A rational local energy for a Morse-like well

(a) A particle on the line has H = −d²/dx² + V with V = 9e^(−3x) − 4e^(−x) (ħ²/2m = 1). E₀ is its lowest energy. Bound E₀ by Barta's inequality, with a polynomial factor in the positive function, and by a trial state.
(b) As in (a), with V = 9e^(−3x) − 10e^(−x).
(c) As in (a), with V = 9e^(−3x) − 16e^(−x).

Bounds are rounded outwards (lower ones down, upper ones up). Gaps and percentages come from the rounded numbers as printed.

(a) Put y = e^(−x) > 0, so that y′ = −y and V = 9y³ − 4y.

If ψ > 0 and U = Hψ/ψ, the energy of any gψ is ∫ψ²(g′² + Ug²), so E₀ ≥ inf U.

Take ψ = φ = √y·e^(−5y/2). Then
  ψ′/φ = 5y/2 − 1/2
  ψ″/φ = 25y²/4 − 5y + 1/4
  U = 9y³ − 25y²/4 + y − 1/4
  U + 75/256 = 9y³ − 25y²/4 + y + 11/256 = (y − 3/8)²(9y + 9/32) + (7/32)(y − 1/8)² ≥ 0
so E₀ ≥ −75/256 > −0.2930.

Take ψ = (1 + 23y/12)φ with φ = y^(5/12) e^(−15y/4). Then
  ψ′/φ = 115y²/16 + 149y/144 − 5/12
  ψ″/φ = 1725y³/64 − 1295y²/96 − 5233y/1728 + 25/144
  U = (69y⁴/4 − 1149y³/64 + 559y²/96 − 1679y/1728 − 25/144)/(1 + 23y/12)
  (23y + 12)(U + 39/200) = 207y⁴ − 3447y³/16 + 559y²/8 − 25829y/3600 + 77/300 = 207(y² − 383y/736 + 1/30)² + 2387y²/117760 + 47y/7200 + 2/75 ≥ 0
so E₀ ≥ −39/200 = −0.195.

Upper bound. The mean energy of any trial state is at least E₀. Take ψ = φ = √y·e^(−13y/4), so that ψ′/φ = 13y/4 − 1/2. Averaging over the normalized φ², ⟨yⁿ⁺¹⟩/⟨yⁿ⟩ = 2(n + 1)/13, so ⟨y⟩ = 2/13, ⟨y²⟩ = 8/169 and ⟨y³⟩ = 48/2197. Then
  kinetic = ⟨169y²/16 − 13y/4 + 1/4⟩ = 1/2 − 1/2 + 1/4 = 1/4
  potential = ⟨9y³ − 4y⟩ = 432/2197 − 8/13 = −920/2197
and E₀ ≤ 1/4 − 920/2197 = −1483/8788 < −0.1687.

A more flexible state does better. Take ψ = (1 + 14y/5)φ with φ = y^(2/5) e^(−21y/5), so that ψ′/φ = 294y²/25 + 7y/25 − 2/5. Averaging over the normalized φ², ⟨yⁿ⁺¹⟩/⟨yⁿ⟩ = (5n + 4)/42, so ⟨y⟩ = 2/21, ⟨y²⟩ = 1/49, ⟨y³⟩ = 1/147, ⟨y⁴⟩ = 19/6174 and ⟨y⁵⟩ = 38/21609. Then
  norm = ⟨196y²/25 + 28y/5 + 1⟩ = 4/25 + 8/15 + 1 = 127/75
  kinetic = ⟨86436y⁴/625 + 4116y³/625 − 5831y²/625 − 28y/125 + 4/25⟩ = 266/625 + 28/625 − 119/625 − 8/375 + 4/25 = 157/375
  potential = ⟨1764y⁵/25 + 252y⁴/5 − 559y³/25 − 112y²/5 − 4y⟩ = 152/1225 + 38/245 − 559/3675 − 16/35 − 8/21 = −871/1225
and E₀ ≤ (157/375 − 871/1225)/(127/75) = −5372/31115 < −0.1726.

So −0.1950 ≤ E₀ ≤ −0.1726, a gap of 13% of the binding energy. Numerically (uncertified) E₀ ≈ −0.17324. On the same scale the lower bounds −0.2930 and −0.1950 miss it by 69% and 13%, and the upper bounds −0.1687 and −0.1726 by 2.6% and 0.37%.

(b) Put y = e^(−x) > 0, so that y′ = −y and V = 9y³ − 10y.

Take ψ = φ = y^(3/2) e^(−13y/4). Then
  ψ′/φ = 13y/4 − 3/2
  ψ″/φ = 169y²/16 − 13y + 9/4
  U = 9y³ − 169y²/16 + 3y − 9/4
  U + 93/40 = 9y³ − 169y²/16 + 3y + 3/40 = (y − 3/5)²(9y + 5/24) + 7y²/240 + y/100 ≥ 0
so E₀ ≥ −93/40 = −2.325.

Take ψ = (1 + 17y/5)φ with φ = y^(13/10) e^(−21y/5). Then
  ψ′/φ = 357y²/25 − 181y/50 − 13/10
  ψ″/φ = 7497y³/125 − 7791y²/125 + 1433y/500 + 169/100
  U = (153y⁴/5 − 6372y³/125 + 3541y²/125 − 6433y/500 − 169/100)/(1 + 17y/5)
  (17y + 5)(U + 209/100) = 153y⁴ − 6372y³/25 + 3541y²/25 − 144y/5 + 2 = (y − 2/3)²[153(y − 57/340)² + 1359/6800] + 21y³/50 + 37y²/50 ≥ 0
so E₀ ≥ −209/100 = −2.09.

Upper bound. Take ψ = φ = y^(5/3) e^(−4y), so that ψ′/φ = 4y − 5/3. Averaging over the normalized φ², ⟨yⁿ⁺¹⟩/⟨yⁿ⟩ = (3n + 10)/24, so ⟨y⟩ = 5/12, ⟨y²⟩ = 65/288 and ⟨y³⟩ = 65/432. Then
  kinetic = ⟨16y² − 40y/3 + 25/9⟩ = 65/18 − 50/9 + 25/9 = 5/6
  potential = ⟨9y³ − 10y⟩ = 65/48 − 25/6 = −45/16
and E₀ ≤ 5/6 − 45/16 = −95/48 < −1.979.

So −2.090 ≤ E₀ ≤ −1.979, a gap of 5.6% of the binding energy. Numerically (uncertified) E₀ ≈ −1.9884. On the same scale the lower bounds −2.325 and −2.090 miss it by 17% and 5.1%, and the upper by 0.47%.

(c) Put y = e^(−x) > 0, so that y′ = −y and V = 9y³ − 16y.

Take ψ = φ = y^(7/3) e^(−11y/3). Then
  ψ′/φ = 11y/3 − 7/3
  ψ″/φ = 121y²/9 − 187y/9 + 49/9
  U = 9y³ − 121y²/9 + 43y/9 − 49/9
  U + 57/10 = 9y³ − 121y²/9 + 43y/9 + 23/90 = 9y(y − 4/5)² + (43/45)(y − 221/430)² + 203/64500 ≥ 0
so E₀ ≥ −57/10 = −5.7.

Take ψ = (1 + 7y/2)φ with φ = y^(13/6) e^(−9y/2). Then
  ψ′/φ = 63y²/4 − 79y/12 − 13/6
  ψ″/φ = 567y³/8 − 381y²/4 + 799y/72 + 169/36
  U = (63y⁴/2 − 495y³/8 + 157y²/4 − 1951y/72 − 169/36)/(1 + 7y/2)
  (7y + 2)(U + 85/16) = 63y⁴ − 495y³/4 + 157y²/2 − 2449y/144 + 89/72 = (y − 1/6)²[63(y − 137/168)² + 271/448] + y/72 + 1/18 ≥ 0
so E₀ ≥ −85/16 > −5.313.

Upper bound. Take ψ = φ = y^(11/4) e^(−9y/2), so that ψ′/φ = 9y/2 − 11/4. Averaging over the normalized φ², ⟨yⁿ⁺¹⟩/⟨yⁿ⟩ = (2n + 11)/18, so ⟨y⟩ = 11/18, ⟨y²⟩ = 143/324 and ⟨y³⟩ = 715/1944. Then
  kinetic = ⟨81y²/4 − 99y/4 + 121/16⟩ = 143/16 − 121/8 + 121/16 = 11/8
  potential = ⟨9y³ − 16y⟩ = 715/216 − 88/9 = −1397/216
and E₀ ≤ 11/8 − 1397/216 = −275/54 < −5.092.

A more flexible state does better. Take ψ = (1 − 5y/12)φ with φ = y^(5/2) e^(−7y/2), so that ψ′/φ = −35y²/24 + 119y/24 − 5/2. Averaging over the normalized φ², ⟨yⁿ⁺¹⟩/⟨yⁿ⟩ = (n + 5)/7, so ⟨y⟩ = 5/7, ⟨y²⟩ = 30/49, ⟨y³⟩ = 30/49, ⟨y⁴⟩ = 240/343 and ⟨y⁵⟩ = 2160/2401. Then
  norm = ⟨25y²/144 − 5y/6 + 1⟩ = 125/1176 − 25/42 + 1 = 601/1176
  kinetic = ⟨1225y⁴/576 − 4165y³/288 + 18361y²/576 − 595y/24 + 25/4⟩ = 125/84 − 425/48 + 13115/672 − 425/24 + 25/4 = 155/224
  potential = ⟨25y⁵/16 − 15y⁴/2 + 56y³/9 + 40y²/3 − 16y⟩ = 3375/2401 − 1800/343 + 80/21 + 400/49 − 80/7 = −23755/7203
and E₀ ≤ (155/224 − 23755/7203)/(601/1176) < −5.099.

So −5.313 ≤ E₀ ≤ −5.099, a gap of 6.9% of the zero-point energy (3.11). Numerically (uncertified) E₀ ≈ −5.1031. On the same scale the lower bounds −5.700 and −5.313 miss it by 19% and 6.7%, and the upper bounds −5.092 and −5.099 by 0.36% and 0.13%.